Bounds on the charge gap of tropone in the Hubbard model

The molecule is C₇H₆O, with the SMILES O=C1C=CC=CC=C1. Its eight heavy atoms, numbered in that order, have one π orbital each, and the eight bonds are 1–2–…–8 and 2–8. The Hamiltonian is H = −t Σ hᵢⱼ + Σ εᵢnᵢ + U Σ nᵢ↑nᵢ↓, where hᵢⱼ = Σσ (c†ᵢσ cⱼσ + h.c.) hops along a bond. Here t = 1 and U = 8, so energies are in units of t. The site energy εᵢ is −1 on oxygen 1, and 0 elsewhere.

E(N) is the lowest energy of this finite lattice model with N π electrons and any spin. We bound Δ = E(9) + E(7) − 2E(8), the model's ionization energy less its electron affinity.

Bounds are rounded outwards (lower ones down, upper ones up). Differences and percentages come from the printed numbers.

The Hückel levels are −2.1987, −1.6180, −1.2470, −0.7135, 0.4450, 0.6180, 1.8019 and 1.9122, so eight free electrons close a shell below a gap of 1.1585. Atom by atom, the frontier orbitals are (0.65, −0.19, −0.39, −0.09, 0.33, 0.33, −0.09, −0.39) at −0.7135 and (0, 0, 0.52, −0.23, −0.42, 0.42, 0.23, −0.52) at 0.4450.

energy | N = 7 | N = 8 | N = 9 | second difference
free electrons | −10.8409 | −11.5544 | −11.1094 | 1.1585
least interaction energy | 0 | 0 | 8 | 8
best determinant found (upper bounds) | −3.868 | −2.741 | 3.684 | 5.298
Lanczos vector (upper bounds) | −5.227 | −3.574 | 2.765 | 4.686

The Lanczos vectors have spins 1/2, 0 and 1/2. To prove Δ > 0, lower bounds on E(7) and E(9) must add up to more than 2×(−3.574) = −7.148. For each N we minimize ⟨H⟩ over moments for which ⟨A†B⟩ is a positive semidefinite matrix and ⟨A†(Σnᵢ − N)⟩ = 0, averaging over the symmetry (3↔8, 4↔7, 5↔6), and verify the dual solution in interval arithmetic. For N = 7 and 9 every multiplet has a member with total Sᶻ = ½, so that is fixed too. Rung 0 draws A and B from 1, cᵢσ, nᵢ, nᵢ↑nᵢ↓, cᵢ↑cᵢ↓ and the spins Sᵢ, and each later rung adds a family, all together with adjoints, spin-rotated images and i ↔ j.

rung | added | most moments | seconds | E(7) ≥ | E(8) ≥ | E(9) ≥ | Δ ≥ | Δ ≤
0 | – | 214 | 0.3 | −10.745 | −10.893 | −3.054 | −6.651 | 19.324
1 | nᵢ↓cᵢ↑ on the 8 atoms | 304 | 0.3 | −6.482 | −4.429 | 1.439 | 2.105 | 6.396
2 | Sᶻᵢcⱼ↑ + S⁻ᵢcⱼ↓ on the 8 bonds | 619 | 1.3 | −5.784 | −3.928 | 2.111 | 3.475 | 5.394
3 | Sᶻᵢcₖ↑ + S⁻ᵢcₖ↓ on the 9 pairs i, k two bonds apart | 1240 | 8.2 | −5.631 | −3.759 | 2.247 | 3.764 | 5.056
4 | c†c and cc on all 28 pairs (the D, Q and G conditions) | 2476 | 65 | −5.582 | −3.750 | 2.302 | 3.868 | 5.038
5 | Sᵢ×Sⱼ on the 8 bonds | 2847 | 76 | −5.564 | −3.729 | 2.324 | 3.908 | 4.996
6 | Sᶻᵢ(nⱼ↓ − ½)cⱼ↑ + S⁻ᵢ(nⱼ↑ − ½)cⱼ↓ on the 8 bonds | 3433 | 95 | −5.420 | −3.649 | 2.492 | 4.220 | 4.836
7 | nᵢcⱼ↑ on the 8 bonds | 4165 | 134 | −5.362 | −3.647 | 2.548 | 4.334 | 4.832

Rung 1 is the first to prove Δ > 0. By the last, eight electrons are favoured over both 7 and 9 for every chemical potential between −3.574 + 5.362 = 1.788 and 2.548 + 3.574 = 6.122. From rung 1 on, the interaction provably widens the free gap of 1.1585. Rung 3 shows that the determinants' 5.298 is too high. The last brackets on the three energies are 0.135, 0.073 and 0.217 wide, which makes that on Δ 0.498 wide, or 11% of the trial states' |Δ|.

Rung 5 gives these bounds when it is told less about the sector.

rung 5 with | E(7) ≥ | E(8) ≥ | E(9) ≥ | Δ ≥ | Δ ≤
no condition on Sᶻ | −5.601 | −3.729 | 2.274 | 3.821 | 4.996
only ⟨Σnᵢ⟩ = N | −5.602 | −3.729 | 2.273 | 3.819 | 4.996

These are some of the last rung's uncertified moments, with the symmetry-averaged trial states' in brackets.

moment | N = 7 | N = 8 | N = 9
⟨n₁⟩ | 0.984 (0.984) | 1.012 (1.013) | 1.231 (1.272)
⟨n₂⟩ | 0.849 (0.850) | 0.991 (0.989) | 1.177 (1.171)
⟨n₃⟩ | 0.860 (0.861) | 0.999 (0.999) | 1.117 (1.119)
⟨n₄⟩ | 0.864 (0.862) | 1.000 (1.000) | 1.091 (1.078)
⟨n₅⟩ | 0.860 (0.860) | 1.000 (1.000) | 1.087 (1.081)
Σ⟨nᵢ↑nᵢ↓⟩ | 0.243 (0.240) | 0.300 (0.290) | 1.237 (1.232)

For other values of U rung 4 gives:

U | E(7) | E(8) | E(9) | Δ ≥ | trial Δ | Δ ≤
1 | [−9.472, −9.460] | [−9.552, −9.540] | [−8.647, −8.632] | 0.961 | 0.988 | 1.012
2 | [−8.401, −8.349] | [−7.898, −7.844] | [−6.499, −6.433] | 0.788 | 0.906 | 1.014
4 | [−6.975, −6.782] | [−5.715, −5.551] | [−3.037, −2.781] | 1.090 | 1.539 | 1.867
16 | [−4.617, −4.188] | [−2.431, −2.338] | [11.245, 11.754] | 11.304 | 12.242 | 12.428